Delsarte–Yudin bounds for 54 particles on the sphere S³ with the Riesz repulsion 1/r^(3/2)

N = 54 classical particles lie on the unit sphere in ℝ⁴, and r is the chord between two. The energy E sums 1/r^(3/2) over all 1431 pairs, and E₀ is its minimum.

Bounds are rounded outwards (lower ones down, upper ones up). Gaps come from the printed bounds, and shares of the gap are rounded so that they add up.

With t = x·y = 1 − r²/2, a pair has f(t) = 1/(2 − 2t)^(3/4). The zonal polynomials of S³ are P₁ = t, P₂ = (4t² − 1)/3, P₃ = 2t³ − t, P₄ = (16t⁴ − 12t² + 1)/5, P₅ = (16t⁵ − 16t³ + 3t)/3, P₆ = (64t⁶ − 80t⁴ + 24t² − 1)/7, P₇ = 16t⁷ − 24t⁵ + 10t³ − t, … By the addition theorem, each structure factor S_k = 1 + (1/27) Σ_pairs P_k(t) is a sum of squares. For h = Σ c_k P_k,
E = 1458 c₀ − 27 h(1) + Σ_pairs (f − h) + 27 Σ_(k≥1) c_k S_k,
so E₀ ≥ 1458 c₀ − 27 h(1) if h ≤ f and c₁, c₂, … ≥ 0.

Where should h touch f? The uniform moments are ⟨t^j⟩ = 0, 1/4, 0, 1/8, 0, 5/64, 0, 7/128, … If S₁ to S_m vanished, a particle's 53 partners would have Σ t^j = 54⟨t^j⟩ − 1 = −1, 25/2, −1, 23/4, −1, 103/32, −1, 125/64, … up to j = m. Rule m, the Gauss or Radau quadrature for these sums, puts w partners at each root t of a polynomial. As f's derivatives are nonnegative, its Hermite interpolant there is an h ≤ f. Each has c_k ≥ 0, and proves E₀ ≥ 27 Σ w f. The last column is the rule's own 1 + Σ w P_(m+1)(t), which no real configuration can make negative. All entries are calculated from the unrounded t and w.
m | polynomial | t (w) | f(t) | lower bound | S_(m+1)
1 | 53t + 1 | −0.019 (53) | 0.5863 | 839 | −17
2 | (t + 1)(104t − 23) | −1 (10.42), 0.221 (42.58) | 0.3536, 0.7172 | 924 | −18
3 | 98t² + 6t − 23 | −0.516 (25.86), 0.455 (27.14) | 0.4352, 0.9372 | 990.6 | −8.8
4 | (t + 1)(138t² − 34t − 23) | −1 (3.62), −0.303 (28.74), 0.550 (20.63) | 0.3536, 0.4875, 1.082 | 1015.4 | −8.9
5 | 40t³ + 6t² − 18t − 1 | −0.724 (12.42), −0.055 (25.63), 0.629 (14.95) | 0.3952, 0.5712, 1.250 | 1032.54 | −4.6
6 | (t + 1)(272t³ − 42t² − 102t + 7) | −1 (1.58), −0.575 (16.09), 0.068 (22.8), 0.662 (12.53) | 0.3536, 0.4229, 0.6266, 1.342 | 1038.39 | −3.5
7 | 192t⁴ + 80t³ − 114t² − 30t + 7 | −0.841 (5.79), −0.411 (16.47), 0.155 (19.57), 0.679 (11.17) | 0.3763, 0.4593, 0.6749, 1.396 | 1040.71 | 0.25
At m = 8 the rule needs w = −0.32 at t = −1. Rule 7 has S₉ = 6.6, S₁₀ = 1.9, S₁₁ = −3.0, S₁₂ = 0.95, S₁₃ = 0.92.

For an explicit h of degree 6, round the nodes to −1, −0.6, −0.6, 0.05, 0.05, 0.65, 0.65 (doubled where h is tangent). Calculated unrounded and shown to 5 decimals, f's divided differences are
order 0: 0.35355, 0.41796, 0.41796, 0.61792, 0.61792, 1.3067, 1.3067
order 1: 0.16102, 0.19592, 0.30763, 0.48783, 1.14796, 2.80008
order 2: 0.08724, 0.17186, 0.27723, 1.10022, 2.75352
order 3: 0.08059, 0.16211, 0.65838, 2.75551
order 4: 0.07763, 0.39702, 1.6777
order 5: 0.19357, 1.02454
order 6: 0.50362
h = 0.35355 + 0.16102(t + 1) + 0.08724(t + 1)(t + 0.6) + 0.08059(t + 1)(t + 0.6)² + 0.07763(t + 1)(t + 0.6)²(t − 0.05) + 0.19357(t + 1)(t + 0.6)²(t − 0.05)² + 0.50362(t + 1)(t + 0.6)²(t − 0.05)²(t − 0.65)
= 0.59442 + 0.45298t + 0.33292t² + 0.17341t³ + 0.4728t⁴ + 0.92382t⁵ + 0.50362t⁶
= 0.77609 + 0.82837 P₁ + 0.7281 P₂ + 0.54861 P₃ + 0.34448 P₄ + 0.17322 P₅ + 0.05508 P₆.
Here f − h = (t + 1)(t + 0.6)²(t − 0.05)²(t − 0.65)² f⁽⁷⁾(ξ)/5040 ≥ 0, h(1) = 3.45395 and E₀ ≥ 1038.2.

Rule 7 violates S₁₁ ≥ 0. Linear programs go further, with h ≤ f proved in interval arithmetic.
degree | k > 7 held at S_k ≈ 0 | nearest shells t (w) with w ≥ 0.01, uncertified | lower bound | next S_k ≤ −0.002 (k ≤ 24) | seconds
11 | 11 | −0.254 (10.6), 0.186 (17.56), 0.683 (10.89) | 1041.01 | S₁₂ = −1.3 | 0.07
12 | 11, 12 | −0.158 (8.45), 0.198 (16.37), 0.683 (10.83) | 1041.049 | S₁₃ = −1.5 | 0.05
13 | 11, 12, 13 | 0.011 (9.94), 0.246 (11.61), 0.685 (10.61) | 1041.208 | S₂₁ = −0.085 | 0.04
21 | 11, 12, 13, 21 | 0.012 (9.92), 0.246 (11.59), 0.685 (10.61) | 1041.208 | – | 0.07

The best of 1000 numerical descents has, numerically, 7 kinds of site, with t from −1 to 0.738. Its verified energy gives 1041.208 ≤ E₀ ≤ 1042.020. Random positions average 1234.9, so the correlation energy (the amount that the upper bound saves) is 192.9. Relative to the correlation energy, the gap is 105% at degree 1, 61% at 2, 27% at 3, 14% at 4, 4.9% at 5, 1.9% at 6, 0.68% at 7, 0.52% at 11, 0.50% at 12, 0.42% at 13 and 0.42% at 21.

Of the remaining gap of 0.812, Σ (f − h) supplies 67.9% (all shares are uncertified, and from unrounded values). Here the trial's pairs are assigned to the relaxed optimum's nearest shell in t:
r | partners, relaxed | partners, trial | share of gap
0.793 | 10.6 | 10.89 | 40.6%
1.228 | 11.6 | 11.56 | 7.7%
1.406 | 9.92 | 9.56 | 0.4%
1.624 | 0.93 | 4 | 0.1%
1.669 | 10.7 | 6.56 | 0.1%
1.800 | 5.36 | 6.44 | 0.9%
1.937 | 3.94 | 4 | 18.1%
The S_k supply 32.1%, with 9.4% from those that the next table leaves out. Forbidding P_k at degree 21 adds the last column to the relative gap. A 0 means zero within the solvers' tolerance.
k | c_k | relaxed S_k | trial S_k | share of gap | loss
1 | 0.861 | 0 | 0 | 0% | 229%
2 | 0.787 | 0 | 4.2×10⁻⁵ | 0.1% | 91%
5 | 0.259 | 0 | 0.00035 | 0.3% | 11%
6 | 0.119 | 0 | 0.018 | 6.9% | 4.1%
7 | 0.0418 | 0 | 0.0012 | 0.2% | 1.1%
8 | 0 | 1.3 | 2.0 | 0% | 0
9 | 0 | 4.7 | 3.5 | 0% | 0
10 | 0 | 1.3 | 1.1 | 0% | 0
11 | 0.00978 | 0 | 0.18 | 5.9% | 0.18%
12 | 0.00497 | 0 | 0.56 | 9.3% | 0.10%

No slack term can exceed the gap, so a ground state has every r ≥ 0.42 (by interval bounds on the last f − h; the trial's least is 0.724) and S₁ ≤ 0.812/(27c₁) ≤ 0.035, or |Σx| ≤ 1.4.